The critical coupling of a confined well on the line

A particle on the line is kept in |x| < 1, with ∂ψ/∂n = −2ψ at |x| = 1. It has H = p² − λv, with ħ = 1 and v = |x|(1 − |x|). Enclose the coupling λ₁ above which it has a negative level.

Bounds are rounded outwards (lower ones down, upper ones up), and β is rounded up. Gaps and percentages come from the rounded numbers as printed.

The lowest state f is even, so work on 0 < x < 1. The wall sets f′(1) = −2f(1). Let G invert f ↦ −f″; here Gxⁿ = ((n + 4)/2 − xⁿ⁺²)/((n + 1)(n + 2)). Then 1/λ₁ is the top eigenvalue of the positive Birman–Schwinger operator K = Gv. The trace of K is (Gv)(0) = 5/12 − 1/4 = 1/6, so λ₁ ≥ 6.

For f > 0 and g = Kf, −g″ = vf, so Barta's inequality and the Rayleigh quotient of g give inf f/g ≤ λ₁ ≤ ∫vfg/∫vg². Integrals use ∫xⁿ = 1/(n + 1) with the weight.

With f = 2 − x², vf = 2x − 2x² − x³ + x⁴ and g = (1/120)h, where h = 35 − 40x³ + 20x⁴ + 6x⁵ − 4x⁶.
  ∫vfh = 35 − 70/3 − 35/4 − 9 + 20 + 12/7 − 10 + 22/9 + 1 − 4/11 = 24149/2772
  ∫vh² = 1225/2 − 1225/3 − 560 + 700 − 140 + 225/2 − 2920/9 + 152 + 640/11 − 57 + 76/13 + 32/7 − 16/15 = 6970937/45045
So λ₁ ≤ 120·(24149/2772)/(6970937/45045) < 6.755269.

By the trace, K's other eigenvalues are at most 1/6 − 6970937/47090550 ≤ 0.019 = β. This f has ∫vf² = 2 − 4/3 − 1 + 4/5 + 1/6 − 1/7 = 103/210, and Temple's inequality for K gives λ₁ ≥ (∫vfg − β∫vf²)/(∫vg² − β∫vfg) = (24149/332640 − 0.019·(103/210))/(6970937/648648000 − 0.019·(24149/332640)) > 6.755152.

So 6.755152 ≤ λ₁ ≤ 6.755269, a gap of 0.0017% of λ₁ itself. Numerically (uncertified) λ₁ ≈ 6.7552464. On the same scale the lower bounds 6.000000 and 6.755152 miss it by 11% and 0.0014%, and the upper by 0.00033%.